Ground-state phase diagram of the Ising model on the close-packed bilayer

The infinite close-packed bilayer consists of the integer points (x, y, z) with z = 0 or 1 and x − y ≡ z mod 3, with metric R² = x² + xy + y² + 2z². Each site has a spin σ = ±1, and H = Σ J σᵢσⱼ + Σ Y σᵢσⱼσₖσₗ, counting each pair once, with couplings labelled by symmetry class. Y acts on every image of the tetrahedron (0,0,0), (1,1,0), (1,0,1), (0,2,1) (3 per site).

class | R² | example | pairs per site
1 | 3 | (0,0,0) to (1,1,0), Δz = 0 | 3
1′ | 3 | (0,0,0) to (1,0,1), Δz = ±1 | 3/2

Bound the ground-state energy per site, E₀, for all real J₁, J₁′ and Y.

With spatial averages C = ⟨σᵢσⱼ⟩ and U = ⟨σᵢσⱼσₖσₗ⟩, the energy per site is E = 3J₁C₁ + (3/2)J₁′C₁′ + 3YU. An inequality that holds in every state of a small cluster can be averaged over all the cluster's symmetry images. That makes it a linear constraint on these moments in any configuration, periodic or not. Below, a, b, c, … are the values on a cluster's sites, in order, and brackets give the classes of their pairs.

On the equilateral triangle a (0,0,0), b (1,1,0), c (1,0,1) [ab in class 1; ac, bc in 1′], ⟨(a+b−c)²⟩ = 3 + 2C₁ − 4C₁′ ≥ 1, as the sum is odd, so L₁ = 1 + C₁ − 2C₁′ ≥ 0.
On the sites of L₁, (a+b+c)² ≥ 1 gives L₂ = 1 + C₁ + 2C₁′ ≥ 0.
On the equilateral triangle a (0,0,0), b (1,1,0), c (−1,2,0) [all pairs in class 1], (a+b+c)² ≥ 1 gives L₃ = 1 + 3C₁ ≥ 0.
On the tetrahedron a (0,0,0), b (1,1,0), c (1,0,1), d (0,2,1), add these lines, whose means follow the arrows:
  −(ab + cd) → −2C₁
  abcd → U
Over 2⁴ states the least sum is −1, so L₄ = 1 − 2C₁ + U ≥ 0.
On the sites of L₄, add:
  −(ac + bd) → −2C₁′
  abcd → U
Over 2⁴ states the least sum is −1, so L₅ = 1 − 2C₁′ + U ≥ 0.
On the sites of L₄, add:
  ac + bd → 2C₁′
  abcd → U
Over 2⁴ states the least sum is −1, so L₆ = 1 + 2C₁′ + U ≥ 0.
On a (0,0,0), b (1,1,0), c (−1,2,0), d (1,0,1), e (0,2,1), add:
  ac → C₁
  −(abde + bcde) → −2U
Over 2⁵ states the least sum is −1, so L₇ = 1 + C₁ − 2U ≥ 0.
On the regular octahedron a (0,0,0), b (1,1,0), c (−1,2,0), d (1,0,1), e (−1,1,1), f (0,2,1), add:
  abde + abdf + acde + acef + bcdf + bcef → 6U
Over 2⁶ states the least sum is −2, so L₈ = 1 + 3U ≥ 0.

These enclose a polytope with 8 vertices. As E is linear, its least value at a vertex bounds E₀ from below.

vertex | k with Lₖ = 0 | C₁ | C₁′ | U | E
I | 1, 4, 5, 7 | 1 | 1 | 1 | (6J₁ + 3J₁′ + 6Y)/2
II | 2, 4, 6, 7 | 1 | −1 | 1 | (6J₁ − 3J₁′ + 6Y)/2
III | 1, 3, 5, 8 | −1/3 | 1/3 | −1/3 | (J₁′ − 2J₁ − 2Y)/2
IV | 2, 3, 6, 8 | −1/3 | −1/3 | −1/3 | (−2J₁ − J₁′ − 2Y)/2
V | 4, 5, 8 | 1/3 | 1/3 | −1/3 | (2J₁ + J₁′ − 2Y)/2
VI | 4, 6, 8 | 1/3 | −1/3 | −1/3 | (2J₁ − J₁′ − 2Y)/2
VII | 1, 3, 7 | −1/3 | 1/3 | 1/3 | (J₁′ + 2Y − 2J₁)/2
VIII | 2, 3, 7 | −1/3 | −1/3 | 1/3 | (2Y − 2J₁ − J₁′)/2

Periodic structures realize these:
I: σ = +1 everywhere.
II: σ = −1 only where z ≡ 1 mod 2 (2-site cell).
III: σ = −1 only where x + y + z ≡ 0 mod 2 (4-site cell).
IV: σ = −1 only where x + y ≡ 0 mod 2 (4-site cell).
V: σ = −1 only where 3x + z ≡ 0 mod 9 (6-site cell).
VI: σ = −1 only where x − y ≡ 0, 1 mod 4 (8-site cell).
VII: σ = −1 only where y ≡ 0, 1 mod 4 (8-site cell).
VIII: σ = −1 only where y + 2z ≡ 0, 1 mod 4 (8-site cell).

As all 8 are realized, the bound is always exact. A realized vertex is a ground state wherever no adjacent vertex (in brackets) is lower, for example:
II: J₁′ ≥ 0 (I), J₁′ ≥ 4J₁ + 4Y (IV), J₁′ ≥ 2J₁ + 4Y (VI), J₁′ ≥ 4J₁ + 2Y (VIII).
III: 4J₁ + J₁′ + 4Y ≥ 0 (I), J₁′ ≤ 0 (IV), J₁ ≥ 0 (V), Y ≥ 0 (VII).
IV: 4J₁ + 4Y ≥ J₁′ (II), J₁′ ≥ 0 (III), J₁ ≥ 0 (VI), Y ≥ 0 (VIII).
V: 2J₁ + J₁′ + 4Y ≥ 0 (I), J₁ ≤ 0 (III), J₁′ ≤ 0 (VI).
VI: 2J₁ + 4Y ≥ J₁′ (II), J₁ ≤ 0 (IV), J₁′ ≥ 0 (V).
VII: 4J₁ + J₁′ + 2Y ≥ 0 (I), Y ≤ 0 (III), J₁′ ≤ 0 (VIII).
VIII: 4J₁ + 2Y ≥ J₁′ (II), Y ≤ 0 (IV), J₁′ ≥ 0 (VII).

The last table starts from the box in which each moment has its own range, and admits the Lₖ by cluster size. It counts the region's vertices and those that a structure realizes. The searches whose results were kept took 0.5 s.

inequalities | vertices | realized | relative volume
none | 8 | 2 | 8.10
up to 3 sites | 8 | 2 | 3.60
up to 4 sites | 8 | 4 | 1.63
up to 5 sites | 8 | 6 | 1.13
up to 6 sites | 8 | 8 | 1.00